Bounds from closed walks for the Hubbard model on the plaquette ladder at n = 1

Spin-½ electrons move on an infinite one-dimensional lattice with sites A, B, C and D in each cell. Each cell's bonds, with the far end's cell offset in brackets, are of three types:
  α (in plaquettes): A–B, C–D, with t = 1
  β (in plaquettes): A–C, B–D, with t = 1
  γ (between plaquettes): B–A(1), D–C(1), with t = 0.8
Each site has three bonds.

  H = −Σ_bonds t T_ij + Σ_sites U d_i,

with T_ij = Σ_σ (c†_iσ c_jσ + h.c.), n_i = n_i↑ + n_i↓ and d_i = n_i↑ n_i↓. Here U = 8. There is n = 1 electron per site, and e is the ground-state energy per site. What do closed walks prove about e and ⟨d⟩?

Bounds are rounded outwards (lower ones down, upper ones up). Gaps come from the printed bounds, as does the percentage after “at least”, which is rounded down.

The Langer–Mattis bound. The lattice is bipartite, with A and D on one side and B and C on the other, so averaging over particle–hole conjugation makes every ⟨n_iσ⟩ = ½. Then b_iσ = (2n_i,−σ − 1)c_iσ has {b, b†} = 1 and ⟨{c, b†}⟩ = 0, so c and b obey Pauli's principle as two orbitals would. Since d = (c†b + b†c)/4 + n_σ/2, H is quadratic in them apart from U/4 per site, and a level ε of the hopping matrix gives the block [[ε, 1], [1, 0]] for each spin. Filling the negative levels gives
  e ≥ 2 − avg √(ε² + 4),
where avg is the mean over that matrix's spectrum. The Fermi sea in a staggered magnetic field ±Δ has ⟨d_i⟩ = ¼ − m_i², m_i being its staggered shift of ⟨n_i↑⟩. With |U|m² ≥ 2Δm − Δ²/|U|,
  e ≤ 2 + Δ²/8 − avg √(ε² + Δ²).

At wave number k the levels solve ε⁴ − (5.28 + 3.2 cos k)ε² + 1.6896 + 2.048 cos k + 1.28 cos 2k = 0. Let w count the walks of j steps to each site, weighted by the product of their t. Then Σw², averaged over the start, is M_2j = avg ε^2j.
  From A (and likewise B, C and D), by j:
    1: 1 on B, C; 0.8 on B(−1). Σw² = 2.64.
    2: 2.64 on A; 2 on D; 1.6 on D(−1); 0.8 on A(−1), A(1). Σw² = 14.8096.
    3: 5.92 on C; 5.28 on B; 4.512 on B(−1); 2.4 on C(−1), C(1); 0.8 on B(1); 0.64 on B(−2). Σw² = 95.852544.
    4: 14.8096 on A; 13.12 on D; 11.648 on D(−1); 7.424 on A(−1), A(1); 3.2 on D(1); 2.56 on D(−2); 0.64 on A(−2), A(2). Σw² ≈ 654.98.
Carried on to j = 6, this gives M_2 = 2.64, M_4 = 14.8096, M_6 = 95.852544, M_8 ≈ 654.98, M_10 ≈ 4611.3 and M_12 ≈ 33093. Numbers marked ≈ are rounded from exact fractions, which the later steps use.

In x = ε², the square root has negative even derivatives and positive odd ones. So Gauss's quadrature overestimates its mean, and Radau's, with an extra node at x = 0, underestimates it.
  One Gauss node, at M_2: e ≥ 2 − √(2.64 + 4) ≥ −0.5769.
  One Radau node, at M_4/M_2 = 4628/825 with weight M_2²/M_4 = 1089/2314, and Δ = 3.7: 2 + 1.71125 − (1225/2314) × 3.7 − (1089/2314)√(4628/825 + 13.69) gives e ≤ −0.3149.
More nodes are zeros of the orthogonal polynomials P_(j+1) = εP_j − a_j P_(j−1), with a_j = 2.64, 98/33, 65872/40425, 391512/201733, ≈2.2006, ≈1.6291. An equation with ≈ has rounded coefficients, and the nodes solve the exact one. Each sum is of weight × square root, and its bound is certified from unrounded values.
  Gauss, to M_6: 30625x² − 221700x + 131744 = 0 at 0.65318 and 6.58600; 0.66511 × 2.15712 + 0.33489 × 3.25361 ≈ 2.52432, so e ≥ −0.5244.
  Radau, to M_8, Δ = 3.7: x² − 9.1799x + 15.189 ≈ 0 at 2.16531 and 7.01462; 0.37945 × 3.70000 + 0.35323 × 3.98187 + 0.26732 × 4.55023 ≈ 4.02685, so e ≤ −0.3156.
  Gauss, to M_10: x³ − 11.381x² + 31.12x − 9.4668 ≈ 0 at 0.34686, 3.74394 and 7.28975; 0.55004 × 2.08491 + 0.23432 × 2.78279 + 0.21564 × 3.36002 ≈ 2.52340, so e ≥ −0.5234.
  Radau, to M_12, Δ = 3.7: x³ − 13.01x² + 46.075x − 34.212 ≈ 0 at 1.00636, 4.57874 and 7.42460; 0.27445 × 3.70000 + 0.33958 × 3.83358 + 0.19938 × 4.27419 + 0.18659 × 4.59506 ≈ 4.02685, so e ≤ −0.3156.
Walks of 16, 24 or 32 steps give −0.5234 ≤ e ≤ −0.3156, in <0.1 s. By Radau's rule the lower formula is at most −0.5233.

Anderson's bound instead spreads one cell of H − μN over equivalent terms of an operator h on the sites A0 B0 C0 D0 A1 C1, numbered from 1, and takes its lowest level over all particle numbers. Sites are named by position, so B1 is site B of cell 1. The best weights, at μ = 4.02, round to
  h = −2(T_12 + T_34)/2 − 0.33 T_13 − 1.58 T_24 − 0.09 T_56 − 1.6(T_25 + T_46)/2 + 4.56(d_1 + d_3)/2 + 26.51(d_2 + d_4)/2 + 0.93(d_5 + d_6)/2 − 2.31(n_1 + n_3)/2 − 13.28(n_2 + n_4)/2 − 0.49(n_5 + n_6)/2.
With 0, 1, 2, … electrons the lowest levels are about 0.00, −8.44, −14.57, −15.92, −17.20, −17.57, −17.875, −17.59, −17.25, −16.00, −14.68, −8.58, −0.16. The proved minimum gives e ≥ [−17.8748 + 4.02 × 4]/4 = −0.4487.
Below, U varies, and the best bounds' gap is relative to |upper bound|.
U | Langer–Mattis | cluster | upper bound | gap
2 | −0.9785 | −1.0967 | −0.8537 | 15%
4 | −0.7686 | −0.7842 | −0.5634 | 36%
8 | −0.5234 | −0.4487 | −0.3156 | 42%
16 | −0.3058 | −0.2279 | −0.1630 | 40%
32 | −0.1616 | −0.1132 | −0.0822 | 38%
The cluster is better at U = 8, 16 and 32. At large U the two formulas tend to −5.28/|U| and −2.64/|U|.

At U = 8, a matrix-product state of bond dimension 100 improves the upper bound to −0.3825, so at least 32% of the gap between the two 32-step bounds lies on the upper side. Thus −0.4487 ≤ e ≤ −0.3825. The lower bound comes from the cluster, as worked above. Since e is concave in U with slope ⟨d⟩, the chord to U = 16 gives ⟨d⟩ ≥ (−0.2279 + 0.3825)/8 ≥ 0.019, and that to U = 4 gives ⟨d⟩ ≤ (−0.3825 + 0.7686)/4 ≤ 0.097. Uncertified, the lower formula's slope is 0.044, and the best trial state has 0.039.